A sum of squares for the transverse-field Ising model on an infinite sawtooth chain

Each site has a spin ½ with Pauli matrices X, Y, Z, and a string is a product of these. H is the sum of h over all shifts of the site numbers by multiples of 2. Enclose the ground-state energy per cell, e₀, for
  (a) h = 2Z₁Z₂ + 2Z₁Z₃ + 2Z₂Z₃ − 3X₁ − 3X₂
  (b) h = −2Z₁Z₂ − Z₁Z₃ − Z₂Z₃ − X₁ − X₂
  (c) h = 4Z₁Z₂ + 2Z₁Z₃ + Z₂Z₃ − 2X₁ − 3X₂

Bounds are rounded outwards (lower ones down, upper ones up). Unless stated otherwise, percentages come from the rounded numbers as printed.

(a) Giving each term its own lowest eigenvalue, e₀ ≥ −12. The aim is to write the energy as a constant plus squares A†A, whose means cannot be negative. H is unchanged by shifts. Average the ground state over them, and write ≃ between operators that then have equal means. In A†A, two strings with real coefficients leave a cross term only if they commute, and a relative factor i reverses that. Take
  A₁ = 8 + 3Z₁Z₃ + 3Z₃Z₄ + 2Z₃Z₅ − 9X₃ + 3iY₂Z₃
    A₁†A₁ = 176 + 48Z₁Z₃ + 48Z₃Z₄ + 32Z₃Z₅ − 144X₃ + 18Z₁Z₄ + 12Z₁Z₅ + 12Z₄Z₅ − 54Y₂Y₃ ≃ 176 + 80Z₁Z₃ + 48Z₁Z₂ − 144X₁ + 18Z₁Z₄ + 12Z₁Z₅ + 12Z₂Z₃ − 54Y₂Y₃
  A₂ = Z₁ − 4Z₃ − 9Z₄ − 6Z₅ + 9iY₄ + 3iY₅
    A₂†A₂ = 224 − 8Z₁Z₃ − 18Z₁Z₄ − 12Z₁Z₅ + 72Z₃Z₄ + 48Z₃Z₅ + 108Z₄Z₅ − 162X₄ − 36X₅ + 54Y₄Y₅ ≃ 224 + 40Z₁Z₃ − 18Z₁Z₄ − 12Z₁Z₅ + 72Z₁Z₂ + 108Z₂Z₃ − 162X₂ − 36X₁ + 54Y₂Y₃
Let W = A₁†A₁ + A₂†A₂, and compare it with the energy term by term:
operator | coefficient in W | in 60h
Z₁Z₂ | 48 + 72 = 120 | 120
Z₁Z₃ | 80 + 40 = 120 | 120
Z₂Z₃ | 12 + 108 = 120 | 120
X₁ | −144 − 36 = −180 | −180
X₂ | −162 | −180
Z₁Z₄ | 18 − 18 = 0 | 0
Z₁Z₅ | 12 − 12 = 0 | 0
Y₂Y₃ | −54 + 54 = 0 | 0
1 | 176 + 224 = 400 | 0
So 60h ≃ W − 400 − 18X₂. As ⟨W⟩ ≥ 0 and no string's mean exceeds 1 in size, e₀ ≥ (−400 − 18)/60 = −209/30 ≥ −6.9667.

For an upper bound, start from the state with X₁ = X₂ = 1, repeated every two sites. With c = cos θ and s = sin θ, U = exp(iθG/2) has U†PU = cP + i·sPG if P anticommutes with G. Apply U, with all its repeats, in turn for
  G = Y₁Z₂, c₁ = 24/25, s₁ = −7/25
  G = Y₂Z₃, c₂ = 24/25, s₂ = −7/25
Only products of the fixed strings have nonzero means in the starting state, so ⟨Z₁Z₂⟩ = s₁c₂ = −168/625, ⟨Z₁Z₃⟩ = 0, ⟨Z₂Z₃⟩ = c₁s₂ = −168/625, ⟨X₁⟩ = ⟨X₂⟩ = c₁c₂ = 576/625. This gives ⟨h⟩ = 2·(−168/625) + 2·(−168/625) − 3·(576/625) − 3·(576/625) = −6.6048.

Hence −6.9667 ≤ e₀ ≤ −6.6048, a gap of 5.5% of the trial energy's depth below the spectrum's mean (at 0). A ring of 12 sites gives −6.735 (uncertified). Of the unrounded lower bound's slack in that ring, in shares rounded to add up, the squares in turn hold 55%, 37%, and the leftover terms 8%.

(b) Term by term, e₀ ≥ −6. Average as before. Take
  A₁ = 10Z₃Z₄ − 6iY₃Z₄ + 3iY₃Z₅ − 6Z₁Z₄ − 4Z₂Z₄
    A₁†A₁ = 197 − 120X₃ + 60X₃Z₄Z₅ − 120Z₁Z₃ − 80Z₂Z₃ − 36Z₄Z₅ + 48Z₁Z₂ ≃ 197 − 120X₁ + 60X₁Z₂Z₃ − 120Z₁Z₃ − 116Z₂Z₃ + 48Z₁Z₂
  A₂ = 9 − 10Z₁Z₂ + 4iZ₁Y₂ + 2iY₁Z₃
    A₂†A₂ = 201 − 180Z₁Z₂ − 80X₂ − 40X₁Z₂Z₃
Let W = 2A₁†A₁ + 3A₂†A₂:
operator | in W | in 240h
Z₁Z₂ | 2·48 + 3·(−180) = −444 | −480
Z₁Z₃ | 2·(−120) = −240 | −240
Z₂Z₃ | 2·(−116) = −232 | −240
X₁ | 2·(−120) = −240 | −240
X₂ | 3·(−80) = −240 | −240
X₁Z₂Z₃ | 2·60 + 3·(−40) = 0 | 0
1 | 2·197 + 3·201 = 997 | 0
So 240h ≃ W − 997 − 36Z₁Z₂ − 8Z₂Z₃. Thus e₀ ≥ (−997 − 36 − 8)/240 = −4.3375.

For an upper bound, take these blocks side by side (unnormalized, with Z = 1 on ↑), repeated every two sites:
  7|↑⟩ + |↓⟩ on site 1, with ⟨X₁⟩ = 7/25, ⟨Z₁⟩ = 24/25
  6|↑⟩ + |↓⟩ on site 2, with ⟨X₂⟩ = 12/37, ⟨Z₂⟩ = 35/37
A term's mean is the product of its parts' means in the blocks. This gives ⟨h⟩ = −2·(24/25)·(35/37) − (24/25)·(24/25) − (35/37)·(24/25) − 7/25 − 12/37 ≤ −4.2502.

Hence −4.3375 ≤ e₀ ≤ −4.2502, a gap of 2.1% of the trial energy's depth below the spectrum's mean (at 0). A ring of 12 sites gives −4.268. The squares hold 65%, 15%, and the leftover terms 20%.

(c) Term by term, e₀ ≥ −12. Average as before. Take
  A₁ = 3 + 2Z₁Z₃ − 3X₁ + 2iY₁Z₂
    A₁†A₁ = 26 + 12Z₁Z₃ − 18X₁ + 8X₁Z₂Z₃ + 12Z₁Z₂
  A₂ = 10 + 6Z₁Z₂ + 2Z₁Z₃ − 6X₂ − iY₁Z₂ − 2iY₁Z₃ + 2iY₂Z₃
    A₂†A₂ = 185 + 120Z₁Z₂ + 40Z₁Z₃ − 120X₂ + 52Z₂Z₃ − 20X₁ − 28X₁Z₂Z₃ + 4Y₁Y₂
Let W = 10A₁†A₁ + 3A₂†A₂:
operator | in W | in 120h
Z₁Z₂ | 10·12 + 3·120 = 480 | 480
Z₁Z₃ | 10·12 + 3·40 = 240 | 240
Z₂Z₃ | 3·52 = 156 | 120
X₁ | 10·(−18) + 3·(−20) = −240 | −240
X₂ | 3·(−120) = −360 | −360
X₁Z₂Z₃ | 10·8 + 3·(−28) = −4 | 0
Y₁Y₂ | 3·4 = 12 | 0
1 | 10·26 + 3·185 = 815 | 0
So 120h ≃ W − 815 − 36Z₂Z₃ + 4X₁Z₂Z₃ − 12Y₁Y₂. Thus e₀ ≥ (−815 − 36 − 4 − 12)/120 = −7.225.

For an upper bound, take these blocks side by side, repeated every four sites:
  |↑↑⟩ + |↑↓⟩ + 5|↓↑⟩ + 2|↓↓⟩ on sites 1 and 2, with ⟨X₁⟩ = 14/31, ⟨Z₁⟩ = −27/31, ⟨X₂⟩ = 22/31, ⟨Z₂⟩ = 21/31, ⟨Z₁Z₂⟩ = −21/31
  2|↑↑⟩ + 5|↑↓⟩ + |↓↑⟩ + |↓↓⟩ on sites 3 and 4, with ⟨X₃⟩ = 14/31, ⟨Z₃⟩ = 27/31, ⟨X₄⟩ = 22/31, ⟨Z₄⟩ = ⟨Z₃Z₄⟩ = −21/31
The terms of h and of its shift by 2 give e₀ ≤ [4·(−21/31) + 2·(−27/31)·(27/31) + (21/31)·(27/31) − 2·(14/31) − 3·(22/31) + 4·(−21/31) + 2·(27/31)·(−27/31) + (−21/31)·(−27/31) − 2·(14/31) − 3·(22/31)]/2 = −6409/961 ≤ −6.6690.

Hence −7.225 ≤ e₀ ≤ −6.6690, a gap of 8.3% of the trial energy's depth below the spectrum's mean (at 0). A ring of 12 sites gives −6.768. The squares hold 25%, 12%, and the leftover terms 63%.